Freezing one spin at a time: a lower bound for a C₁₄H₁₄ dianion with one hexagon in the Hubbard model

The neutral parent is C₁₄H₁₄, with the SMILES [CH2]C=CC(=CC=C)c1ccc([CH2])cc1. Its 14 carbons, numbered in that order, have one π orbital each, and the 14 bonds are 1–2–…–7, 8–9–10–11–12, 13–14, 4–8, 8–14 and 11–13. The Hamiltonian is H = −t Σ hᵢⱼ + U Σ nᵢ↑nᵢ↓, where hᵢⱼ = Σσ (c†ᵢσ cⱼσ + h.c.) hops along a bond. Here t = 1 and U = 2, so energies are in units of t.

We bound E₀, the lowest energy of this finite lattice model with 16 π electrons, from below using only 14×14 matrices.

Bounds are rounded outwards (lower ones down, upper ones up), unless marked “about”. Gaps and percentages come from the printed numbers.

The Hückel levels are ±2.278, ±1.891, ±1.414, ±1.317, ±1, ±0.705 and 0 (twice), so 16 free electrons close a shell below a gap of 0.705. Minimizing the one-body part and the interaction separately gives about −13.21. From above, the best determinant found, which breaks spin symmetry with |n↑ − n↓| up to 0.21, gives −7.968 and a matrix-product state of bond dimension 200 gives E₀ ≤ −8.885, a correlation energy of 0.917.

Every multiplet has a state with eight electrons of each spin. Write H = H↑ + H↓, where H↑ has the up spins' one-body terms and half of the interaction. The down electrons don't move in H↑ (a Falicov–Kimball model), so its minimum is found by freezing them on eight atoms, raising those by 1, and filling the lowest eight levels. H↓ has the same minimum. There are 3,003 patterns, in 1,019 symmetry classes, and all were bounded in interval arithmetic in 0.09 s. These are the lowest eight and the highest two. A bond is cut if just one of its ends holds a frozen electron.

frozen on | equivalent patterns | bonds cut | moving electrons there | energy ≥
{2, 4, 6, 8, 9, 10, 11, 14} | 2 | 9 | 3.29 | −4.9273
{2, 4, 6, 9, 10, 11, 13, 14} | 1 | 10 | 3.32 | −4.9092
{2, 3, 4, 6, 8, 9, 11, 14} | 2 | 9 | 3.30 | −4.8885
{2, 3, 4, 6, 9, 10, 11, 14} | 4 | 10 | 3.34 | −4.8676
{2, 4, 6, 8, 9, 10, 11, 13} | 2 | 9 | 3.34 | −4.8651
{1, 2, 4, 6, 8, 9, 11, 14} | 2 | 10 | 3.35 | −4.8630
{1, 2, 4, 6, 9, 10, 11, 14} | 4 | 11 | 3.39 | −4.8448
{2, 3, 4, 5, 6, 9, 11, 14} | 1 | 10 | 3.36 | −4.8210
{1, 2, 3, 5, 6, 7, 11, 12} | 1 | 4 | not unique | −3.9891
{1, 2, 3, 4, 5, 6, 7, 12} | 1 | 2 | not unique | −3.9536

With {2, 4, 6, 8, 9, 10, 11, 14} frozen, the filled levels are −1.600, −1.373, −1, −0.659, −0.385, −0.256, 0 and 0.345, and the next is 1.370. Before rounding, the filled levels add up to the table's first energy, so E₀ ≥ 2×(−4.9273) = −9.8546. That closes 78% of the distance from −13.21 to the upper bound and leaves 106% of the correlation energy.

Nothing yet makes the frozen and the moving electrons share one density, as the two spins do at Sᶻ = 0 in any multiplet. Adding Σ wᵢ(nᵢ↑ − nᵢ↓) to H↑ and subtracting it from H↓ leaves H unchanged, and keeps the halves mirror images. A moving electron now pays wᵢ and a frozen one −wᵢ. The table gives mean densities per spin and atom for the pattern above, each rounded on its own, and tuned values of w, with w₁ = 0.

equivalent atoms | frozen | moving | trial state | w
1, 7 | 0 | 0.80 | 0.59 | 0
2, 6 | 1 | 0.32 | 0.54 | −0.11
3, 5 | 0 | 0.76 | 0.62 | −0.03
4 | 1 | 0.34 | 0.55 | −0.11
8 | 1 | 0.54 | 0.57 | −0.07
9, 14 | 1 | 0.42 | 0.53 | −0.1
10, 13 | 1/2 | 0.63 | 0.56 | −0.07
11 | 1 | 0.40 | 0.54 | −0.13
12 | 0 | 0.87 | 0.65 | 0.07

lowest patterns now | bonds cut | filled levels' sum ≥ | Σw over the pattern | energy ≥
{1, 2, 4, 7, 9, 10, 12, 14} | 10 | −4.9671 | −0.42 | −4.5471
{1, 2, 4, 6, 7, 9, 12, 13} | 10 | −4.9749 | −0.43 | −4.5449
{1, 2, 4, 6, 7, 9, 12, 14} | 10 | −5.0035 | −0.46 | −4.5435
{1, 2, 4, 7, 9, 11, 12, 14} | 11 | −5.0229 | −0.48 | −4.5429
{1, 3, 4, 6, 9, 10, 12, 14} | 11 | −4.9917 | −0.45 | −4.5417
{1, 3, 4, 6, 8, 9, 12, 13} | 10 | −4.9609 | −0.42 | −4.5409

So E₀ ≥ 2×(−4.5471) = −9.0942, and the gap shrinks by 78%, to 23% of the correlation energy. For other U and electron numbers N the same steps give:

U | N | a lowest pattern at w = 0 | bonds cut | E₀ ≥ | with tuned w | E₀ ≤ (determinant)
−4 | 16 | {1, 3, 5, 7, 8, 10, 12, 13} | 14 | −41.303 | −40.707 | −38.504
0.5 | 16 | {2, 4, 6, 8, 9, 10, 11, 14} | 9 | −15.211 | −14.980 | −14.890
4 | 16 | {2, 4, 6, 8, 9, 10, 11, 14} | 9 | −3.813 | −2.858 | −0.131
8 | 16 | {2, 4, 6, 8, 9, 10, 11, 14} | 9 | 6.323 | 7.204 | 10.490
16 | 16 | {3, 4, 5, 8, 10, 11, 12, 13} | 6 | 23.872 | 24.375 | 27.532
2 | 14 | {2, 4, 6, 8, 10, 12, 13} | 13 | −12.222 | −12.222 | −10.760
2 | 18 | {2, 3, 6, 8, 9, 10, 11, 13, 14} | 6 | −5.923 | −5.198 | −4.088